A lower bound worked in full for H₂CBCH₂, (3e, 4o)

The model geometry is D2, with these bond lengths in Å: each B–C 1.44; C1–H1, C1–H2, C2–H3, C2–H4 1.09. Angles: C1–B–C2 180°, H1–C1–B 122°. Dihedrals: H1–C1–C2–H3 29°, H2–C1–C2–H3 −151°. H is the Coulomb Hamiltonian of 3 electrons in the 4 natural orbitals of a ²B₂ CASSCF/cc-pVDZ solution, with 9 inner orbitals (4 a, 3 b₁, 1 b₂, 1 b₃) kept full.

Orbitals (D2 labels; main atomic weights):
1 (b₃): π(B–C); C 2p 56%, B 2p 44%
2 (b₂): nonbonding; C 2p 92%
3 (b₃): π*(B–C); B 2p 55%, C 2p 44%
4 (b₂): on B; B 2p 73%, H 1s 10%

With E_pq = Σ_σ a†_pσ a_qσ, and leaving out the constant energy of the nuclei and inner orbitals, H = Σ h_pq E_pq + ½ Σ (pq|rs)(E_pq E_rs − δ_qr E_ps). The integrals below, rounded to whole millihartrees (mEh), define this finite model, whose lower bounds say nothing about the continuum. Those not related to them by permutation symmetry are zero.
h₁₁ = −975, h₂₂ = −863, h₃₃ = −635, h₄₄ = −714, h₁₃ = −26, h₂₄ = −8
(11|11) = 351, (22|22) = 353, (33|33) = 380, (44|44) = 385, (11|22) = 335, (11|33) = 360, (11|44) = 338, (22|33) = 341, (22|44) = 313, (33|44) = 353
(12|12) = 113, (13|13) = 70, (14|14) = 24, (23|23) = 86, (24|24) = 26, (34|34) = 29
(11|13) = 14, (11|24) = −16, (12|14) = −34, (12|23) = −91, (12|34) = 43, (13|22) = −35, (13|24) = 33, (13|33) = 18, (13|44) = 33, (14|23) = 37, (14|34) = −8, (22|24) = −37, (23|34) = −35, (24|33) = −19, (24|44) = 6

Enclose its lowest doublet energy E by a trial state and a certificate short enough to check.

Energy bounds are rounded outwards (lower ones down, upper ones up), and floors on eigenvalues and the certificate's constant are rounded down. Gaps come from the printed energies.

The determinant Φ with occupations |2100⟩ has E₀ = 2h₁₁ + h₂₂ + (11|11) + 2(11|22) − (12|12) = −1905. These orthogonal functions have its spin:
E₃₂E₂₁Φ, with squared norm 2 and coupling to Φ h₁₃ + (11|13) + (12|23) + (13|22) = −138
E₃₁²Φ/2, with coupling to Φ (13|13) = 70, lies −2h₁₁ + 2h₃₃ − (11|11) + (33|33) − 2(11|22) + 2(22|33) + (12|12) − (23|23) = 748 above it
E₂₁E₄₁Φ, with coupling to Φ (12|14) = −34
E₃₁E₄₂Φ, with squared norm 2 and coupling to Φ 2(13|24) − (14|23) = 29
On Φ and these, H − E₀ has the lower triangle [0; −138, 925; 70, 139, 748; −34, 31, −35, 418; 29, −10, 23, 182, 1351]. The coefficients 1, 0.15, −0.11, 0.07, −0.03 give E ≤ −1905 − 34.0922/1.0638 ≤ −1937.04. Full CI, which is numerically exact, gives E ≤ −1945.536, so the correlation energy E₀ − E is 40.536 mEh.

On 3 electrons, H is a sum over pairs of K = (h + h′)/2 + v, where h and h′ act on the pair's two electrons and v is their repulsion. A doublet has on average 1.5 singlet and 1.5 triplet pairs. Each costs at least K's lowest eigenvalue for its spin (the D condition). The normalized pair 11 has 2×(−975)/2 + 351 = −624.0, and 12 has (−975 − 863)/2 + 335 ± 113. Here are K's blocks, as rounded lower triangles, each with a floor on its eigenvalues that was proved by exact elimination.
Singlet 11, 13, 22, 24, 33, 44: [−624.0; 1.4, −375.0; 113.0, −128.7, −510.0; −48.1, 80.0, −58.0, −449.5; 70.0, 7.1, 86.0, −49.5, −255.0; 24.0, −11.3, 26.0, 2.8, 29.0, −329.0] ≥ −712.0
Singlet 12, 14, 23, 34: [−471.0; −54.0, −482.5; −139.0, 76.0, −322.0; 70.0, 12.0, −58.0, −292.5] ≥ −561.0
Triplet 12, 14, 23, 34: [−697.0; 14.0, −530.5; −43.0, 10.0, −494.0; −4.0, 28.0, −12.0, −350.5] ≥ −707.4
Triplet 13, 24: [−515.0; 6.0, −501.5] ≥ −517.3
So E ≥ −1.5×712.0 − 1.5×707.4 = −2129.1, a gap of 453% of the correlation energy.

Holes give the Q condition. The full shell has the Fock elements F₁₁ = −975 + 351 + 2×335 − 113 + 2×360 − 70 + 2×338 − 24 = 1235, F₂₂ = −863 + 353 + 2×335 − 113 + 2×341 − 86 + 2×313 − 26 = 1243, F₃₃ = −635 + 380 + 2×360 − 70 + 2×341 − 86 + 2×353 − 29 = 1668, F₄₄ = −714 + 385 + 2×338 − 24 + 2×313 − 26 + 2×353 − 29 = 1600, F₁₃ = 101 and F₂₄ = −40, and the energy tr(h + F) = 2559. Its 5 holes have −F for h and the same repulsion, and form 4 singlet and 6 triplet pairs.
Singlet 11, 13, 22, 24, 33, 44: [−266.5; −15.9, −295.8; 113.0, −128.7, −268.5; −48.1, 80.0, −38.2, −371.8; 70.0, −10.3, 86.0, −49.5, −454.0; 24.0, −11.3, 26.0, 22.6, 29.0, −415.0] ≥ −520.4
Singlet 12, 14, 23, 34: [−171.5; −40.0, −346.8; −151.3, 76.0, −300.8; 70.0, −0.3, −44.0, −435.0] ≥ −456.2
Triplet 12, 14, 23, 34: [−397.5; 28.0, −394.8; −30.8, 10.0, −472.8; −4.0, 15.8, −26.0, −493.0] ≥ −519.4
Triplet 13, 24: [−435.8; 6.0, −423.8] ≥ −438.3
So E ≥ 2559 − 4×520.4 − 6×519.4 = −2639.0, a gap of 1711%.

Subtracting squares first does better. Let γ_pq = ⟨E_pq⟩ and Γ_pq,rs = Σ_στ ⟨a†_pσ a†_qτ a_sτ a_rσ⟩ = Γ_qp,sr = Γ_rs,pq in a real state, so that ⟨H⟩ = Σ h_pq γ_pq + ½ Σ (pr|qs) Γ_pq,rs. ‖B‖² is ⟨B†B⟩ summed over any spin components, P†_pq = a†_p↑a†_q↓ + a†_q↑a†_p↓ (one term if p = q), and σ_pq = a†_p σ a_q with Pauli's matrices.
s₁ = ‖P†₁₂ − 0.29P†₁₄ − 0.27P†₂₃ + 0.07P†₃₄‖² = 2.3238 − 1.0841γ₁₁ − 1.0729γ₂₂ − 0.0778γ₃₃ − 0.089γ₄₄ + 0.5806γ₁₃ + 0.6178γ₂₄ + Γ₁₂,₁₂ + Γ₁₂,₂₁ + 0.0841Γ₁₄,₁₄ + 0.0841Γ₁₄,₄₁ + 0.0729Γ₂₃,₂₃ + 0.0729Γ₂₃,₃₂ + 0.0049Γ₃₄,₃₄ + 0.0049Γ₃₄,₄₃ − 0.58Γ₁₂,₁₄ − 0.54Γ₁₂,₂₃ − 0.54Γ₁₂,₃₂ + 0.14Γ₁₂,₃₄ − 0.58Γ₁₂,₄₁ + 0.14Γ₁₂,₄₃ + 0.1566Γ₁₄,₂₃ + 0.1566Γ₁₄,₃₂ − 0.0406Γ₁₄,₃₄ − 0.0406Γ₁₄,₄₃ − 0.0378Γ₂₃,₃₄ − 0.0378Γ₂₃,₄₃
s₂ = ‖P†₂₂ + 0.5P†₁₁ − 0.28P†₁₃ + 0.08P†₃₃‖² = 1.4132 − 0.3284γ₁₁ − γ₂₂ − 0.0848γ₃₃ + 0.3248γ₁₃ + 0.125Γ₁₁,₁₁ + 0.0784Γ₁₃,₁₃ + 0.0784Γ₁₃,₃₁ + 0.5Γ₂₂,₂₂ + 0.0032Γ₃₃,₃₃ − 0.28Γ₁₁,₁₃ + 0.5Γ₁₁,₂₂ + 0.04Γ₁₁,₃₃ − 0.56Γ₁₃,₂₂ − 0.0448Γ₁₃,₃₃ + 0.08Γ₂₂,₃₃
s₃ = ‖σ₁₃ + 0.16σ₂₂ − 0.12σ₃₁ − 0.06σ₄₂‖² = 0.0432γ₁₁ + 0.0876γ₂₂ + 3γ₃₃ − 2.0288Γ₁₃,₁₃ − 1.0144Γ₁₃,₃₁ − 0.0768Γ₂₂,₂₂ − 0.0072Γ₂₄,₂₄ − 0.0036Γ₂₄,₄₂ + 0.72Γ₁₁,₃₃ − 0.5632Γ₁₂,₂₃ − 0.2816Γ₁₂,₃₂ + 0.12Γ₁₂,₃₄ + 0.24Γ₁₂,₄₃ − 0.0288Γ₁₄,₂₃ − 0.0144Γ₁₄,₃₂ + 0.0576Γ₂₂,₂₄
s₄ = ‖E₁₄ + 0.81E₂₃ − 0.32E₂₁ + 0.08E₄₁‖² = 0.1088γ₁₁ + 0.6561γ₃₃ + γ₄₄ − 0.5184γ₁₃ + 0.1024Γ₁₂,₂₁ + 1.0064Γ₁₄,₄₁ + 0.6561Γ₂₃,₃₂ − 0.64Γ₁₁,₂₄ + 0.16Γ₁₁,₄₄ − 0.5184Γ₁₂,₂₃ − 0.0512Γ₁₂,₄₁ + 0.1296Γ₁₂,₄₃ + 1.62Γ₁₃,₄₂
s₅ = ‖P†₁₁ + 0.57P†₂₂ + 0.14P†₃₃ − 0.09P†₂₄‖² = 1.3607 − γ₁₁ − 0.333γ₂₂ − 0.0196γ₃₃ − 0.0081γ₄₄ + 0.1026γ₂₄ + 0.5Γ₁₁,₁₁ + 0.16245Γ₂₂,₂₂ + 0.0081Γ₂₄,₂₄ + 0.0081Γ₂₄,₄₂ + 0.0098Γ₃₃,₃₃ + 0.57Γ₁₁,₂₂ − 0.18Γ₁₁,₂₄ + 0.14Γ₁₁,₃₃ − 0.1026Γ₂₂,₂₄ + 0.0798Γ₂₂,₃₃ − 0.0252Γ₂₄,₃₃
s₆ = ‖E₁₂ − 0.28E₃₂ + 0.27E₄₃ − 0.05E₄₁‖² = 0.0025γ₁₁ + 1.0784γ₂₂ + 0.0729γ₃₃ − 0.027γ₁₃ + Γ₁₂,₂₁ + 0.0025Γ₁₄,₄₁ + 0.0784Γ₂₃,₃₂ + 0.0729Γ₃₄,₄₃ − 0.1Γ₁₁,₂₄ − 0.56Γ₁₂,₂₃ + 0.54Γ₁₃,₂₄ + 0.028Γ₁₃,₄₂ − 0.027Γ₁₄,₄₃ − 0.1512Γ₂₄,₃₃
s₇ = ‖σ₃₄ − 0.84σ₂₃ + 0.41σ₄₃ − 0.07σ₂₁‖² = 0.0147γ₁₁ + 2.6211γ₃₃ + 3γ₄₄ + 0.3528γ₁₃ − 0.0098Γ₁₂,₁₂ − 0.0049Γ₁₂,₂₁ − 1.4112Γ₂₃,₂₃ − 0.7056Γ₂₃,₃₂ − 2.3362Γ₃₄,₃₄ − 1.1681Γ₃₄,₄₃ − 0.1176Γ₁₂,₂₃ − 0.2352Γ₁₂,₃₂ + 0.14Γ₁₃,₂₄ + 0.28Γ₁₃,₄₂ + 0.0574Γ₁₄,₂₃ + 0.1148Γ₁₄,₃₂ + 0.6888Γ₂₃,₃₄ + 1.3776Γ₂₃,₄₃ + 5.04Γ₂₄,₃₃ − 2.46Γ₃₃,₄₄

In ⟨H⟩ − 82s₁ − 108.4s₂ − 30.5s₃ − 18s₄ − 72.3s₅ − 51s₆ − 20.1s₇, these coefficients change:
constant: −2.3238×82 − 1.4132×108.4 − 1.3607×72.3 ≥ −442.13
γ₁₁: −975 + 1.0841×82 + 0.3284×108.4 − 0.0432×30.5 − 0.1088×18 + 72.3 − 0.0025×51 − 0.0147×20.1 ≈ −781.9
γ₂₂: −863 + 1.0729×82 + 108.4 − 0.0876×30.5 + 0.333×72.3 − 1.0784×51 ≈ −700.22
γ₃₃: −635 + 0.0778×82 + 0.0848×108.4 − 3×30.5 − 0.6561×18 + 0.0196×72.3 − 0.0729×51 − 2.6211×20.1 ≈ −777.72
γ₄₄: −714 + 0.089×82 − 18 + 0.0081×72.3 − 3×20.1 ≈ −784.42
γ₁₃: −52 − 0.5806×82 − 0.3248×108.4 + 0.5184×18 + 0.027×51 − 0.3528×20.1 ≈ −131.2
γ₂₄: −16 − 0.6178×82 − 0.1026×72.3 ≈ −74.08
Γ₁₁,₁₁: 175.5 − 0.125×108.4 − 0.5×72.3 = 125.8
Γ₁₂,₁₂: 335 − 82 + 0.0098×20.1 ≈ 253.2
Γ₁₂,₂₁: 113 − 82 − 0.1024×18 − 51 + 0.0049×20.1 ≈ −21.74
Γ₁₃,₁₃: 360 − 0.0784×108.4 + 2.0288×30.5 ≈ 413.38
Γ₁₃,₃₁: 70 − 0.0784×108.4 + 1.0144×30.5 ≈ 92.44
Γ₁₄,₁₄: 338 − 0.0841×82 ≈ 331.1
Γ₁₄,₄₁: 24 − 0.0841×82 − 1.0064×18 − 0.0025×51 ≈ −1.14
Γ₂₂,₂₂: 176.5 − 0.5×108.4 + 0.0768×30.5 − 0.16245×72.3 ≈ 112.9
Γ₂₃,₂₃: 341 − 0.0729×82 + 1.4112×20.1 ≈ 363.39
Γ₂₃,₃₂: 86 − 0.0729×82 − 0.6561×18 − 0.0784×51 + 0.7056×20.1 ≈ 78.4
Γ₂₄,₂₄: 313 + 0.0072×30.5 − 0.0081×72.3 ≈ 312.63
Γ₂₄,₄₂: 26 + 0.0036×30.5 − 0.0081×72.3 ≈ 25.52
Γ₃₃,₃₃: 190 − 0.0032×108.4 − 0.0098×72.3 ≈ 188.94
Γ₃₄,₃₄: 353 − 0.0049×82 + 2.3362×20.1 ≈ 399.56
Γ₃₄,₄₃: 29 − 0.0049×82 − 0.0729×51 + 1.1681×20.1 ≈ 48.36
Γ₁₁,₁₃: 28 + 0.28×108.4 ≈ 58.35
Γ₁₁,₂₂: 113 − 0.5×108.4 − 0.57×72.3 ≈ 17.59
Γ₁₁,₂₄: −68 + 0.64×18 + 0.18×72.3 + 0.1×51 ≈ −38.37
Γ₁₁,₃₃: 70 − 0.04×108.4 − 0.72×30.5 − 0.14×72.3 ≈ 33.58
Γ₁₁,₄₄: 24 − 0.16×18 = 21.12
Γ₁₂,₁₄: −32 + 0.58×82 = 15.56
Γ₁₂,₂₃: −182 + 0.54×82 + 0.5632×30.5 + 0.5184×18 + 0.56×51 + 0.1176×20.1 ≈ −80.29
Γ₁₂,₃₂: −70 + 0.54×82 + 0.2816×30.5 + 0.2352×20.1 ≈ −12.4
Γ₁₂,₃₄: 66 − 0.14×82 − 0.12×30.5 = 50.86
Γ₁₂,₄₁: −68 + 0.58×82 + 0.0512×18 ≈ −19.52
Γ₁₂,₄₃: 74 − 0.14×82 − 0.24×30.5 − 0.1296×18 ≈ 52.87
Γ₁₃,₂₂: −182 + 0.56×108.4 ≈ −121.3
Γ₁₃,₂₄: 86 − 0.54×51 − 0.14×20.1 ≈ 55.65
Γ₁₃,₃₃: 36 + 0.0448×108.4 ≈ 40.86
Γ₁₃,₄₂: 74 − 1.62×18 − 0.028×51 − 0.28×20.1 ≈ 37.78
Γ₁₄,₂₃: 86 − 0.1566×82 + 0.0288×30.5 − 0.0574×20.1 ≈ 72.88
Γ₁₄,₃₂: 66 − 0.1566×82 + 0.0144×30.5 − 0.1148×20.1 ≈ 51.29
Γ₁₄,₃₄: 66 + 0.0406×82 ≈ 69.33
Γ₁₄,₄₃: −16 + 0.0406×82 + 0.027×51 ≈ −11.29
Γ₂₂,₂₄: −74 − 0.0576×30.5 + 0.1026×72.3 ≈ −68.34
Γ₂₂,₃₃: 86 − 0.08×108.4 − 0.0798×72.3 ≈ 71.56
Γ₂₃,₃₄: −70 + 0.0378×82 − 0.6888×20.1 ≈ −80.75
Γ₂₃,₄₃: −38 + 0.0378×82 − 1.3776×20.1 ≈ −62.59
Γ₂₄,₃₃: −70 + 0.0252×72.3 + 0.1512×51 − 5.04×20.1 ≈ −161.77
Γ₃₃,₄₄: 29 + 2.46×20.1 ≈ 78.45
Sharing each, unrounded, among its equal moments gives new integrals, and a new K.
Singlet 11, 13, 22, 24, 33, 44: [−530.30; −5.13, −273.99; 17.59, −85.77, −474.42; −27.13, 46.72, −74.51, −404.16; 33.58, −17.50, 71.56, −114.39, −399.83; 21.12, −11.31, 26.00, −17.71, 78.45, −399.42] ≥ −538.56
Singlet 12, 14, 23, 34: [−509.61; −20.50, −453.20; −79.15, 62.09, −297.19; 51.86, −3.78, −90.19, −333.15] ≥ −538.57
Triplet 12, 14, 23, 34: [−466.12; −0.98, −450.92; −1.14, 10.80, −453.98; −1.00, 7.51, 9.44, −429.87] ≥ −466.23
Triplet 13, 24: [−458.87; 8.93, −455.21] ≥ −466.16
So E ≥ −442.13 − 1.5×538.57 − 1.5×466.23 = −1949.33, a gap of 9.4%, and with the short trial state −1949.33 ≤ E ≤ −1937.04.

What each square buys, with the weights optimized afresh each time:
square | E ≥ with those up to it | E ≥ with all but it
s₁ | −2020.8 | −2020.6
s₂ | −1962.2 | −1956.1
s₃ | −1959.0 | −1951.5
s₄ | −1957.1 | −1952.0
s₅ | −1954.4 | −1954.0
s₆ | −1950.5 | −1954.0
s₇ | −1949.2 | −1950.5

A semidefinite program over all squares of aa, a†a† and a†a (DQG) certifies −1947.398 (a gap of 4.6%, in 0.01 s). Adding T1 and T2′, the sums of two squares of cubic operators whose three-electron terms cancel, gives −1945.537 (exact but for rounding).